NH₂⁸⁺ as an obtuse triangle, lowest π state: a lower bound from the local energy, built term by term

An electron moves around these fixed nuclei, with positions (x, y, z) in bohr:
  1: charge 7 at (−0.002, 0.001, 0)
  2: charge 1 at (0.336, 0.726, 0)
  3: charge 1 at (0.421, −0.905, 0)
E is the lowest level that is odd in z. In atomic units, without the constant repulsion between the nuclei, H = −∇²/2 + V, where V is the sum over the nuclei of −(charge)/(distance from the nucleus). The lowest such state is χ = z times a positive function, as it has no nodes beyond those that its symmetry forces. Since ∇²χ = 0, ∇²(χf) = χΔf, where Δf = ∇²f + 2∇χ·∇f/χ.
A variational calculation with many Gaussians gives E ≈ −8.068 (computed). The task is to prove a lower bound without a basis set.

Terms that are alike share a coefficient, and are written as sums:
  Σ is over all the nuclei
  Σ_A is over nucleus 1
  Σ_B is over nucleus 2
  Σ_C is over nucleus 3
  Σ_K is over the pair (1, 2), 0.80 apart
  Σ_L is over the pair (1, 3), 1.0 apart
  Σ_M is over the pair (2, 3), 1.6 apart
  Σ_T is over the triple (1, 2, 3)
Inside a sum, a, b and d are the electron's distances from the first, second and third nucleus. So |∇a| = 1 and Δa = 4/a, and c = ∇a·∇b is the cosine of the angle between the directions to the two nuclei. Also r² = x² + y² + z².

The local energy of φ = χ exp(−S) is
  W = Hφ/φ = V + ΔS/2 − |∇S|²/2.
For any state ψ of this symmetry, integration by parts gives ⟨ψ|H − W|ψ⟩ = ∫|∇ψ − ψ∇φ/φ|²/2 ≥ 0, so E ≥ inf W (Barta's inequality). Here S must be finite inside the region. It may have cusps, but no kink across a surface, which would add a delta function to W. W is concave in the coefficients of S, so optimizing them is a convex problem with one constraint for each configuration, and only a few constraints are active. Adding a multiple of f to S changes W at the rate Δf/2 − ∇S·∇f. It can raise the best bound by at most its coefficient times the sum of these rates, weighted by the active constraints' Lagrange multipliers. Limits are for ε → 0⁺. Where W diverges, the constraint is that its leading coefficient is not negative, and the rates are those of that coefficient. The rates use the printed coefficients. Multipliers and optimized values are only computed. The multipliers add up to 1, apart from those where W diverges, and negligible ones are left out. “Proved” means that W ≥ the bound was verified for all configurations by interval arithmetic on boxes, with 1/r as a coordinate far away, and with each pole bounded through its coefficient. Proved bounds are rounded down, and the gaps and their percentages come from the bounds and E as printed.

Start with S = α Σ_A(a) + β Σ_B(a) + γ Σ_C(a), a product of orbitals on all the nuclei. W's poles at the nuclei must not be negative, so α ≥ 7/2, β ≥ 1/2 and γ ≥ 1/2. But far away all the ∇a are parallel, so |∇S|² tends to at least 81/4, and the best bound is only −81/8. S needs each cusp only near its own nucleus.

Each new term comes from a scan of simple ones, with additive constants sized from the variational calculation. Every candidate in turn is added, with all the coefficients roughly optimized, and one is picked by how close its bound comes to the computed E, with a penalty for a long formula. The other candidates shown are sampled afterwards, favouring those that gain, but leaving out any that beat it or nearly tie. Pairs of the candidates shown are tried too, though some may be skipped. A pair is kept only if it looks clearly better than those tried that include the term picked and have no tiny coefficient. The search also tries dropping a term that it added earlier. These tries are reported only when they are adopted.

Round 1. About 290 candidates are tried for a term δf, including these:
  f = Σ_T(ln(a + b + d)).
  f = Σ_K(b/(0.2 + a)), Δf = Σ_K(4/(b(0.2 + a)) − 4b/(a(0.2 + a)²) − 2c/(0.2 + a)² + 2b/(0.2 + a)³).
  f = ln(30 Σ_A(exp(−2a)) + Σ_B(exp(−2a)) + Σ_C(exp(−2a))).
  f = ln(Σ(exp(−3a))), for which, with m for the sum, ∇m = Σ((−3 exp(−3a))∇a), Δm = Σ((9 − 12/a) exp(−3a)) and Δf = Δm/m − |∇m|²/m².
With all the coefficients optimized again:
  f | best δ | bound
  Σ_T(ln(a + b + d)) | 1.1 | −9.70
  Σ_K(b/(0.2 + a)) | −0.086 | −9.23
  ln(30 Σ_A(exp(−2a)) + Σ_B(exp(−2a)) + Σ_C(exp(−2a))) | −1.9 | −8.15
  ln(Σ(exp(−3a))) | −0.14 | −8.21
Keep ln(30 Σ_A(exp(−2a)) + Σ_B(exp(−2a)) + Σ_C(exp(−2a))), so that S = α Σ_A(a) + β Σ_B(a) + γ Σ_C(a) + δ ln(30 Σ_A(exp(−2a)) + Σ_B(exp(−2a)) + Σ_C(exp(−2a))).
With δ = −2, γ = 0.108, β = 0.145 and α = −0.42, E ≥ −8.152 is proved, which leaves a gap of 0.084 to the computed E.
At the optimum, the active constraints are:
  (1) (0.76, 0.06, 0), 0.76 from nucleus 1: multiplier 0.44
  (2) (−0.39, −0.08, 0), 0.40 from nucleus 1: multiplier 0.39
  (3) (−0.27, 0.6, 0), 0.62 from nucleus 2: multiplier 0.11
  (4) (−0.3, −0.5, 0), 0.58 from nucleus 1: multiplier 0.06

Round 2. About 290 candidates are tried for a term ηf, including these:
  f = ln(Σ(a)), for which, with m for the sum, ∇m = Σ((1)∇a), Δm = Σ(4/a) and Δf = Δm/m − |∇m|²/m².
  f = Σ_L(a/(2 + b)), Δf = Σ_L(4/(a(2 + b)) − 4a/(b(2 + b)²) − 2c/(2 + b)² + 2a/(2 + b)³).
  f = Σ_M(ab/(a + b)), Δf = Σ_M(4a/(b(a + b)) + 4b/(a(a + b)) + 2c/(a + b) − 2a(3 + c)/(a + b)² − 2b(3 + c)/(a + b)² + 4ab(1 + c)/(a + b)³).
  f = z²/√(0.1 + r²), Δf = −9z²/((0.1 + r²)√(0.1 + r²)) + 3r²z²/((0.1 + r²)²√(0.1 + r²)) + 6/√(0.1 + r²).
  f = Σ_K(1/(a² + b²)), Δf = Σ_K(−20/(a² + b²)² + 8a²/(a² + b²)³ + 8b²/(a² + b²)³ + 16abc/(a² + b²)³).
  f = Σ_L(a/(0.5 + b)), Δf = Σ_L(4/(a(0.5 + b)) − 4a/(b(0.5 + b)²) − 2c/(0.5 + b)² + 2a/(0.5 + b)³).
With all the coefficients optimized again:
  f | rates at (1), (2), (3), (4) | weighted sum | best η | bound
  ln(Σ(a)) | −0.11, −0.46, −0.61, −0.41 | −0.32 | −0.13 | −8.112
  Σ_L(a/(2 + b)) | −0.38, 0.39, −0.097, −0.21 | −0.038 | −0.32 | −8.143
  Σ_M(ab/(a + b)) | −0.088, −0.62, 0.75, 0.29 | −0.18 | no gain (meaning under about 1% of what is left to gain)
  z²/√(0.1 + r²) | 3.6, 5.9, 4.1, 4.5 | 4.6 | 0.0065 | −8.134
  Σ_K(1/(a² + b²)) | 2.8, 3.1, 1.3, 2.2 | 2.7 | 0.0026 | −8.144
  Σ_L(a/(0.5 + b)) | −0.78, 0.72, −0.071, −0.64 | −0.11 | −0.077 | −8.145
Keep ln(Σ(a)), so that S = α Σ_A(a) + β Σ_B(a) + γ Σ_C(a) + δ ln(30 Σ_A(exp(−2a)) + Σ_B(exp(−2a)) + Σ_C(exp(−2a))) + η ln(Σ(a)).
With η = −0.13, δ = −2, γ = 0.158, β = 0.196 and α = −0.382, E ≥ −8.114 is proved, which leaves a gap of 0.046.
At the optimum, the active constraints are:
  (1) (−0.47, 0.67, 0), 0.81 from nucleus 2: multiplier 0.41
  (2) (0.6, −0.1, 0), 0.61 from nucleus 1: multiplier 0.36
  (3) (−0.44, −0.58, 0), 0.73 from nucleus 1: multiplier 0.14
  (4) (−0.15, −0.05, 0), 0.16 from nucleus 1: multiplier 0.09

Round 3. About 280 candidates are tried for a term ζf, including these:
  f = z²/(1 + r²), Δf = 6/(1 + r²) − 18z²/(1 + r²)² + 8r²z²/(1 + r²)³.
  f = ln(Σ(1/(2 + a²))), for which, with m for the sum, ∇m = Σ((−2a/(2 + a²)²)∇a), Δm = Σ(8a²/(2 + a²)³ − 10/(2 + a²)²) and Δf = Δm/m − |∇m|²/m².
  f = Σ_L(ab/(a + b)), Δf = Σ_L(4a/(b(a + b)) + 4b/(a(a + b)) + 2c/(a + b) − 2a(3 + c)/(a + b)² − 2b(3 + c)/(a + b)² + 4ab(1 + c)/(a + b)³).
  f = x²/(0.3 + r²), Δf = 2/(0.3 + r²) − 18x²/(0.3 + r²)² + 8r²x²/(0.3 + r²)³.
  f = z²/(0.1 + r²), Δf = 6/(0.1 + r²) − 18z²/(0.1 + r²)² + 8r²z²/(0.1 + r²)³.
  f = Σ_M((a − b)⁴), Δf = Σ_M(16(a − b)³/a − 16(a − b)³/b + 24(1 − c)(a − b)²).
With all the coefficients optimized again:
  f | rates at (1), (2), (3), (4) | weighted sum | best ζ | bound
  z²/(1 + r²) | 1.8, 2.2, 2.0, 2.9 | 2.1 | 0.0081 | −8.099
  ln(Σ(1/(2 + a²))) | 0.48, −0.63, 0.32, −0.83 | −0.060 | −0.020 | −8.112
  Σ_L(ab/(a + b)) | −0.91, −0.0087, −0.33, 6.3 | 0.14 | no gain
  x²/(0.3 + r²) | −1.3, −6.7, −1.6, −1.7 | −3.3 | −0.0053 | −8.100
  z²/(0.1 + r²) | 3.9, 6.4, 4.8, 24 | 6.7 | 0.0042 | −8.096
  Σ_M((a − b)⁴) | −4.9, 0.040, 0.71, 0.22 | −1.9 | −0.00052 | −8.112
Keep z²/(0.1 + r²), so that S = α Σ_A(a) + β Σ_B(a) + γ Σ_C(a) + δ ln(30 Σ_A(exp(−2a)) + Σ_B(exp(−2a)) + Σ_C(exp(−2a))) + η ln(Σ(a)) + ζz²/(0.1 + r²).
With ζ = 0.004, η = −0.14, δ = −1.9, γ = 0.159, β = 0.197 and α = −0.179, E ≥ −8.098 is proved, which leaves a gap of 0.030.
At the optimum, the active constraints are:
  (1) (−0.09, 0.47, 0.66), 0.81 from nucleus 1: multiplier 0.54
  (2) (0.15, −0.26, 0.54), 0.62 from nucleus 1: multiplier 0.27
  (3) (0.57, −0.17, 0), 0.60 from nucleus 1: multiplier 0.19
  (4) (ε − 0.002, 0.001, 0), on nucleus 1: εW → 2α − 3.96δ + 1.11η − 7 (to three digits), multiplier 0.4

Round 4. About 280 candidates are tried for a term κf, including these:
  f = ln(Σ_A(exp(−3a)) + Σ_B(exp(−3a)) + 30 Σ_C(exp(−3a))).
  f = ln(Σ(1/(0.3 + a))), for which, with m for the sum, ∇m = Σ((−1/(0.3 + a)²)∇a), Δm = Σ(2/(0.3 + a)³ − 4/(a(0.3 + a)²)) and Δf = Δm/m − |∇m|²/m².
  f = Σ_B(√(0.1 + a²)), Δf = Σ_B(5/√(0.1 + a²) − a²/((0.1 + a²)√(0.1 + a²))).
  f = ln(Σ(1/(1 + a))), for which, with m for the sum, ∇m = Σ((−1/(1 + a)²)∇a), Δm = Σ(2/(1 + a)³ − 4/(a(1 + a)²)) and Δf = Δm/m − |∇m|²/m².
  f = ln(Σ_A(exp(−8a)) + 0.2 Σ_B(exp(−8a)) + Σ_C(exp(−8a))).
With all the coefficients optimized again:
  f | rates at (1), (2), (3), (4) | weighted sum | best κ | bound
  ln(Σ_A(exp(−3a)) + Σ_B(exp(−3a)) + 30 Σ_C(exp(−3a))) | 5.1, −3.7, −7.5, −2.3 | −0.59 | −0.0035 | −8.0941
  ln(Σ(1/(0.3 + a))) | 1.0, 0.53, −0.13, −4.4 | −1.1 | −0.0038 | −8.0935
  Σ_B(√(0.1 + a²)) | 0.36, −0.87, 0.39, 0 | 0.034 | 0.048 | −8.0942
  ln(Σ(1/(1 + a))) | 0.55, 0.16, −0.30, −0.97 | −0.10 | −0.030 | −8.0940
  ln(Σ_A(exp(−8a)) + 0.2 Σ_B(exp(−8a)) + Σ_C(exp(−8a))) | 12, 6.6, 8.1, −16 | 3.4 | 0.0026 | −8.0910
Keep ln(Σ_A(exp(−8a)) + 0.2 Σ_B(exp(−8a)) + Σ_C(exp(−8a))), so that S = α Σ_A(a) + β Σ_B(a) + γ Σ_C(a) + δ ln(30 Σ_A(exp(−2a)) + Σ_B(exp(−2a)) + Σ_C(exp(−2a))) + η ln(Σ(a)) + ζz²/(0.1 + r²) + κ ln(Σ_A(exp(−8a)) + 0.2 Σ_B(exp(−8a)) + Σ_C(exp(−8a))).
With κ = 0.003, ζ = 0.003, η = −0.14, δ = −2.02, γ = 0.1588, β = 0.1953 and α = −0.393, E ≥ −8.092 is proved, which leaves a gap of 0.024.

So far, S = −0.393 Σ_A(a) + 0.1953 Σ_B(a) + 0.1588 Σ_C(a) − 2.02 ln(30 Σ_A(exp(−2a)) + Σ_B(exp(−2a)) + Σ_C(exp(−2a))) − 0.14 ln(Σ(a)) + 0.003z²/(0.1 + r²) + 0.003 ln(Σ_A(exp(−8a)) + 0.2 Σ_B(exp(−8a)) + Σ_C(exp(−8a)))
gives E ≥ −8.092. The gap is 0.30% of the binding energy, −E.

The search went further. Those steps are left out, as each gained little or was not proved, but they did lead to a better bound. The best one proved is E ≥ −8.089, which leaves a gap of 0.021, and comes from
  S = −0.5458 Σ_A(a) + 0.1955 Σ_B(a) + 0.1595 Σ_C(a) − 2.1 ln(30 Σ_A(exp(−2a)) + Σ_B(exp(−2a)) + Σ_C(exp(−2a))) − 0.15 ln(Σ(a)) + 0.0013z²/(0.1 + r²) + 0.003 ln(Σ_A(exp(−8a)) + 0.2 Σ_B(exp(−8a)) + Σ_C(exp(−8a))) − 0.01x²/(1 + r²)².